Ground-state positivity for the Ising model in a tilted field on a star with three arms

Each site has a spin ½ with Pauli matrices X, Y, Z, and a string is a product of these. Without a trial state, bound ⟨O⟩ from below in every ground state, for
  (a) H = −Z₁Z₂ − Z₁Z₃ − Z₁Z₄ − 2X₁ − 2X₂ − 2X₃ − 2X₄ − 2Z₁ − Z₂ − Z₃ − Z₄
    O = X₄
  (b) H = Z₁Z₂ + Z₁Z₃ + Z₁Z₄ − 2X₁ − 2X₂ − 2X₃ − 2X₄ − 2Z₁ − 2Z₂ − 2Z₃ − 2Z₄
    O = Z₃
  (c) H = −Z₁Z₂ − Z₁Z₃ − Z₁Z₄ − 5X₁ − X₂ − X₃ − X₄ − Z₁ − Z₂ − Z₃ − Z₄
    O = X₄

Lower bounds are rounded down. Percentages come from the rounded numbers as printed.

(a) No operator A can lower a ground state's energy E₀, so ⟨A†[H, A]⟩ = ⟨A†(H − E₀)A⟩ ≥ 0. Write Re for the Hermitian part. Squares have nonnegative means in any state. A commutator with H has mean 0 in any eigenstate. Take
  A₁ = 3Z₄ − 2iY₄
    [H, A₁] = 4Z₁X₄ + 12iY₄ − 8Z₄ + 4X₄
    Re(A₁†[H, A₁]) = −48 + 8Z₁Z₄ + 52X₄ + 8Z₄
  A₂ = 2X₄ − 2Z₁Z₄ − Z₄ + 4iZ₁Y₄
    A₂†A₂ = 25 − 16Z₁Z₄ + 4Z₁ − 16X₄ − 8Z₁X₄
  i[H, Y₄]/2 = −Z₁X₄ + 2Z₄ − X₄, whose mean is 0
Let W = 2Re(A₁†[H, A₁]) + A₂†A₂ − 8(i[H, Y₄]/2), and compare it with O term by term:
operator | coefficient in W | in 96·O
X₄ | 2·52 − 16 − 8·(−1) = 96 | 96
Z₁Z₄ | 2·8 − 16 = 0 | 0
Z₄ | 2·8 − 8·2 = 0 | 0
Z₁ | 4 | 0
Z₁X₄ | −8 − 8·(−1) = 0 | 0
1 | 2·(−48) + 25 = −71 | 0
So 96·O = W + 71 − 4Z₁. As ⟨W⟩ ≥ 0 and no string's mean exceeds 1 in size, ⟨O⟩ ≥ (71 − 4)/96 = 67/96 ≥ 0.6979.

Numerically (uncertified) the mean is 0.731, of which the bound proves 95%.

(b) Take
  A₁ = 6Y₃ − 5iX₃ + 4iZ₃
    [H, A₁] = −12iZ₁X₃ + 10Z₁Y₃ − 24iZ₃ − 36Y₃ + 24iX₃
    Re(A₁†[H, A₁]) = −432 − 122Z₁Z₃ + 120Z₁ + 288X₃ − 40Z₁X₃ + 324Z₃
  A₂ = 4 − 3Z₃ + 10Z₁Z₃ − 7Z₁ − 6iY₃
    A₂†A₂ = 210 − 164Z₃ + 122Z₁Z₃ − 116Z₁ + 36X₃ − 120Z₁X₃
  i[H, Y₃]/2 = Z₁X₃ + 2Z₃ − 2X₃, whose mean is 0
Let W = Re(A₁†[H, A₁]) + A₂†A₂ + 160(i[H, Y₃]/2):
operator | in W | in 480·O
Z₃ | 324 − 164 + 160·2 = 480 | 480
Z₁Z₃ | −122 + 122 = 0 | 0
Z₁ | 120 − 116 = 4 | 0
X₃ | 288 + 36 + 160·(−2) = 4 | 0
Z₁X₃ | −40 − 120 + 160 = 0 | 0
1 | −432 + 210 = −222 | 0
So 480·O = W + 222 − 4Z₁ − 4X₃. Thus ⟨O⟩ ≥ (222 − 4 − 4)/480 = 107/240 ≥ 0.4458.

Numerically the mean is 0.679, of which the bound proves 66%.

(c) Take
  A₁ = 7Z₄ − 3iY₄
    [H, A₁] = 6Z₁X₄ + 14iY₄ − 6Z₄ + 6X₄
    Re(A₁†[H, A₁]) = −84 + 18Z₁Z₄ + 116X₄ + 18Z₄
  A₂ = 9 − 6Z₁Z₄ − 3Z₄ + 4iY₄
    A₂†A₂ = 142 − 108Z₁Z₄ − 54Z₄ + 36Z₁ − 48Z₁X₄ − 24X₄
  i[H, Y₄]/2 = −Z₁X₄ + Z₄ − X₄, whose mean is 0
Let W = 6Re(A₁†[H, A₁]) + A₂†A₂ − 48(i[H, Y₄]/2):
operator | in W | in 720·O
X₄ | 6·116 − 24 − 48·(−1) = 720 | 720
Z₁Z₄ | 6·18 − 108 = 0 | 0
Z₄ | 6·18 − 54 − 48 = 6 | 0
Z₁ | 36 | 0
Z₁X₄ | −48 − 48·(−1) = 0 | 0
1 | 6·(−84) + 142 = −362 | 0
So 720·O = W + 362 − 6Z₄ − 36Z₁. Thus ⟨O⟩ ≥ (362 − 6 − 36)/720 = 4/9 ≥ 0.4444.

Numerically the mean is 0.559, of which the bound proves 79%.